Extinction rate of branching run-and-tumble particles

Each site of an infinite chain is empty (0) or holds a particle (moving right, R, or left, L). Strings of adjacent sites change as follows:
R → 0 and L → 0 at rate 1 each
R0 → 0R and 0L → L0 at rate 2 each
R → L and L → R at rate 1 each
R0 → RR and 0L → LL at rate 0.25 each
RL → LR at rate 1
Bound the gap α above the empty state: the supremum of the rates at which the mean particle number decays exponentially from every finite start.

Bounds are rounded outwards (lower ones down, upper ones up). Percentages come from the printed bounds.

Let [w] count the occurrences of a pattern w, with * for any site, and let a prime denote the expected rate of change. Empty sites can be eliminated, as in [R0] = [R] − [RL] − [RR]. Then
[L]′ = −1.75[L] + [R] − 0.25[LL] − 0.25[RL]
[R]′ = [L] − 1.75[R] − 0.25[RL] − 0.25[RR]
[LL]′ = 0.25[L] − 6.25[LL] + [LR] + 0.75[RL] + 2.25[L*L] − 0.25[LLL] − 1.25[LRL] + [RLL]
[RL]′ = [LL] − 5[RL] + [RR] + 4.5[R*L] − 3.5[RLL] − 3.5[RRL]
[RR]′ = 0.25[R] + [LR] + 0.75[RL] − 6.25[RR] + 2.25[R*R] − 1.25[RLR] + [RRL] − 0.25[RRR]

Lower bounds. These equations need not close. It is enough to find a combination F, at least a multiple of the particle number, with F′ ≤ −γF in every finite configuration; then α ≥ γ.
- F = [L] + [R] has F′ = −0.75[L] − 0.75[R] − 0.25[LL] − 0.5[RL] − 0.25[RR]. On the configurations R, L, RR, RL, LR, LL, −F′/F is 0.75, 0.75, 0.88, 1.00, 0.75, 0.88. In general −F′ − 0.75F = 0.25[RR] + 0.5[RL] + 0.25[LL] ≥ 0, so α ≥ 0.75.
- F = 15[L] + 15[R] − [LL] − 2[RL] − [RR] = 14[R] + 14[L] + [0L] + [R0] has F′ = −11.5[L] − 11.5[R] + 0.5[LL] − 2[LR] + [RL] + 0.5[RR] − 2.25[L*L] + 0.25[LLL] + 1.25[LRL] − 9[R*L] − 2.25[R*R] + 6[RLL] + 1.25[RLR] + 6[RRL] + 0.25[RRR]. On the configurations R, L, RR, RL, LR, LL, −F′/F is 0.77, 0.77, 0.78, 0.79, 0.83, 0.78. In general −F′ − 0.76F = 0.1[R] + 0.1[L] + 0.26[RR] + 0.52[RL] + 2[LR] + 0.26[LL] + 2.25[R0R] + 9[R0L] + 2[RRR] + 3[RRL] + [RLR] + 3[RLL] + 2.25[L0L] + [LRL] + 2[LLL] ≥ 0, so α ≥ 0.76.

Upper bounds. Ending the process once its particles span more than 2 sites only speeds the decay. The shapes R, L, RR, RL, LR, LL then have the generator G = [[−2.25,1,0.25,0,0,0], [1,−2.25,0,0,0,0.25], [2,0,−6.25,1,1,0], [1,1,1,−5,1,1], [1,1,1,0,−8.5,1], [0,2,0,1,1,−6.25]]. The vector f = (14, 14, 9, 13, 6, 9) has −Gf = (15.25, 15.25, 9.25, 13, 5, 9.25) ≤ 1.09f, so α ≤ 1.09. Widths 1, 2, 3, 5, 7 with f optimized give 1.25, 1.09, 0.970, 0.864, 0.820 (the last in 2 s).

An F with F′ ≥ −γF likewise gives α ≤ γ. Linear programs over the patterns up to each length, verified in integers, give:
length | α ≥ | α ≤ | seconds
1 | 0.750 | 1.00 | 0.2
2 | 0.769 | 0.938 | 0.2
3 | 0.775 | 0.890 | 0.3
4 | 0.777 | 0.856 | 0.7
5 | 0.778 | 0.832 | 7

So 0.778 ≤ α ≤ 0.820, a width of 5.1% of the upper bound. Counts of single sites reach 91% of the upper bound.